Free energy of the Ising antiferromagnet on the hyperkagome lattice

The infinite hyperkagome lattice has sites A to F in each cell (x,y,z). The bonds are A–B(1,0,0), A–C, A–D, A–F(0,0,−1), B–C, B–E, B–F(−1,0,−1), C–D, C–E, D–E(0,−1,0), D–F, E–F(0,1,0) and their translates, where a bare letter means cell 0. Each site has a spin + or −, and δᵢⱼ is 1 for equal spins and 0 otherwise. The Boltzmann weight has a factor (2/3)^δᵢⱼ for each bond. Up to a shift of the energy's zero, that is H = −ΣJσᵢσⱼ with βJ = −0.203. Z sums these weights on a box of N sites with free boundaries. Bound p = lim (ln Z)/N, which is −βf per site.

Bounds are rounded outwards (lower ones down, upper ones up). Gaps and percentages come from the printed numbers.

The best product state found is uniform. By Gibbs–Bogoliubov, p is at least any state's entropy plus its mean log weight, here ln 2 + ln(2/3), so p ≥ 0.2876.

Order the sites by z, then y, then x, then letter, and write the weight as a product of one factor W per site, which depends on that site and on a few earlier ones, its shield. Summing over the last site turns its W into a number R(shield), and so on backwards, so each site multiplies Z by between min R and max R. Moving a positive factor from some sites in one W to their translates in another leaves p unchanged, and can make R more even. Each site is numbered 0, and its shield 1, 2, … is the first k of its list, but always includes those before the semicolon, with which it interacts.
A: F(0,0,−1); E(0,−1,0), A(−1,0,0), F(−1,0,−1), E(1,−1,0), F(1,0,−1), F(0,1,−1), F(1,1,−1), F(−1,1,−1), F(−1,0,0)
B: A(−1,0,0), F(−1,0,−1); A, E(0,−1,0), F(0,1,−1), F(−1,1,−1), E(−1,0,0), F(−1,0,0), F(0,2,−1), F(1,1,−1)
C: B, A; E(0,−1,0), F(0,1,−1), F(−1,1,−1), F(−1,0,0), E(−1,0,0), F(0,2,−1), F(1,1,−1), E(1,−1,0)
D: C, A, E(0,−1,0); F(−1,0,0), F(−1,−1,0), E(1,−1,0), F(0,−1,0), F(1,−1,0), F(1,0,−1), F(−2,0,0)
E: C, B; F(0,1,−1), F(−1,1,−1), E(−1,0,0), F(0,2,−1), F(−1,0,0), F(1,1,−1), F(−1,2,−1), F(1,2,−1)
F: D, E(0,−1,0); F(−1,0,0), F(−1,−1,0), E(1,−1,0), F(0,−1,0), E, F(1,−1,0), F(1,0,−1), F(−2,0,0)
Shield states are listed up to reversing all spins.

With nothing moved, only the sites that interact with site 0 matter.
A: W = (2/3)^δ₀₁, and R = 2/3 + 1 = 5/3 always.
B: W = (2/3)^(δ₀₁ + δ₀₂), so R(++) = 4/9 + 1 = 13/9, R(+−) = 2×2/3 = 4/3.
C: W = (2/3)^(δ₀₁ + δ₀₂), so R(++) = 4/9 + 1 = 13/9, R(+−) = 2×2/3 = 4/3.
D: W = (2/3)^(δ₀₁ + δ₀₂ + δ₀₃), so R(+++) = 8/27 + 1 = 35/27, R(++−) = R(+−+) = R(+−−) = 4/9 + 2/3 = 10/9.
E: W = (2/3)^(δ₀₁ + δ₀₂), so R(++) = 4/9 + 1 = 13/9, R(+−) = 2×2/3 = 4/3.
F: W = (2/3)^(δ₀₁ + δ₀₂), so R(++) = 4/9 + 1 = 13/9, R(+−) = 2×2/3 = 4/3.
Hence 5/3 × 4/3 × 4/3 × 10/9 × 4/3 × 4/3 ≤ e^(6p) ≤ 5/3 × 13/9 × 13/9 × 35/27 × 13/9 × 13/9, and 0.294 ≤ p ≤ 0.374.

At k = 1, move factors from 1,2 of B to 0,1 of A; 1,2 of D to 0,2 of C; 1,2 of E to 0,1 of C and 1,2 of F to 0,3 of D.
A: W = (2/3)^δ₀₁ · (13/12)^δ₀₁, and R = 13/18 + 1 = 31/18 always.
B: W = (2/3)^(δ₀₁ + δ₀₂) · (12/13)^δ₁₂, and R = 16/39 + 12/13 = 4/3 always.
C: W = (2/3)^(δ₀₁ + δ₀₂) · (15/13)^δ₀₂ · (13/12)^δ₀₁, so R(++) = 5/9 + 1 = 14/9, R(+−) = 13/18 + 10/13 = 349/234.
D: W = (2/3)^(δ₀₁ + δ₀₂ + δ₀₃) · (13/15)^δ₁₂ · (13/12)^δ₀₃, so R(+++) = 0.278 + 0.867 = 1.145, R(++−) = 0.385 + 0.626 = 1.011, R(+−+) = R(+−−) = 0.481 + 0.667 = 1.148.
E: W = (2/3)^(δ₀₁ + δ₀₂) · (12/13)^δ₁₂, and R = 16/39 + 12/13 = 4/3 always.
F: W = (2/3)^(δ₀₁ + δ₀₂) · (12/13)^δ₁₂, and R = 16/39 + 12/13 = 4/3 always.
Hence, rounding outwards, 31/18 × 4/3 × 349/234 × 1.011 × 4/3 × 4/3 ≤ e^(6p) ≤ 31/18 × 4/3 × 14/9 × 1.149 × 4/3 × 4/3, and 0.302 ≤ p ≤ 0.332.

At k = 2, move factors from 1,2 of B to 0,1 of A; 2,3 of D to 0,2 of A; 1,2 of D to 0,2 of C; 1,2 of E to 0,1 of C and 1,2 of F to 0,3 of D.
A: W = (2/3)^δ₀₁ · (13/12)^δ₀₁ · (16/15)^δ₀₂, so R(++) = 104/135 + 1 = 239/135, R(+−) = 13/18 + 16/15 = 161/90.
B: W = (2/3)^(δ₀₁ + δ₀₂) · (12/13)^δ₁₂, and R = 16/39 + 12/13 = 4/3 always.
C: W = (2/3)^(δ₀₁ + δ₀₂) · (13/12)^(δ₀₁ + δ₀₂), so R(++) = 169/324 + 1 = 493/324, R(+−) = 2×13/18 = 13/9.
D: W = (2/3)^(δ₀₁ + δ₀₂ + δ₀₃) · (15/16)^δ₂₃ · (12/13)^(−δ₀₃ + δ₁₂), so R(+++) = 5/18 + 45/52 = 535/468, R(++−) = 16/39 + 2/3 = 14/13, R(+−+) = 13/27 + 2/3 = 31/27, R(+−−) = 5/8 + 65/144 = 155/144.
E: W = (2/3)^(δ₀₁ + δ₀₂) · (12/13)^δ₁₂, and R = 16/39 + 12/13 = 4/3 always.
F: W = (2/3)^(δ₀₁ + δ₀₂) · (12/13)^δ₁₂, and R = 16/39 + 12/13 = 4/3 always.
Hence 239/135 × 4/3 × 13/9 × 155/144 × 4/3 × 4/3 ≤ e^(6p) ≤ 161/90 × 4/3 × 493/324 × 31/27 × 4/3 × 4/3, and 0.312 ≤ p ≤ 0.334.

Next, arbitrary moved factors are optimized for each side separately, the lower one by a local search. The upper bound is then the Markov entropy decomposition, which replaces the entropy per site by that of a site given its shield. Gaps are relative to Δ = p − 0.2877, the gain over uniformly random states, which is 0.0354 at the midpoint of the best bounds.
k | shield states | p ≥ | p ≤ | gap/Δ | time
1 | 13 | 0.313 | 0.331 | 51% | 0.1 s
2 | 14 | 0.313 | 0.331 | 51% | 0.09 s
3 | 24 | 0.3216 | 0.3246 | 8.5% | 0.1 s
4 | 48 | 0.32283 | 0.32342 | 1.7% | 0.1 s
6 | 192 | 0.323115 | 0.323183 | 0.19% | 0.2 s
8 | 768 | 0.323139 | 0.323159 | 0.056% | 0.5 s
10 | 3,072 | 0.3231464 | 0.3231520 | 0.016% | 4 s

The Bethe approximation, 0.3285, lies 15% of Δ above the best upper bound. At k = 6, the upper bound is 0.374 with nothing moved, no better with one-site factors, 0.323184 with pairs, no better with triples and 0.323183 with four-site factors, as with all factors.

The local distribution that attains the k = 10 upper bound has, uncertified, ⟨δᵢⱼ⟩ = 0.419, against 0.500 in the product state. With the weight (2/3)^(δᵢⱼ) changed to w^(δᵢⱼ), w = 400/603 gives p ≤ 0.3189728 and w = 67/100 gives p ≤ 0.3273387. As p is convex in ln w, with slope 2⟨δᵢⱼ⟩, chords to p ≥ 0.3231464 prove 0.4184 ≤ ⟨δᵢⱼ⟩ ≤ 0.4203, averaged over bonds. For the entropy s = p − 2⟨δᵢⱼ⟩ ln(2/3) that means 0.6624 ≤ s ≤ 0.6640, out of ln 2 = 0.693.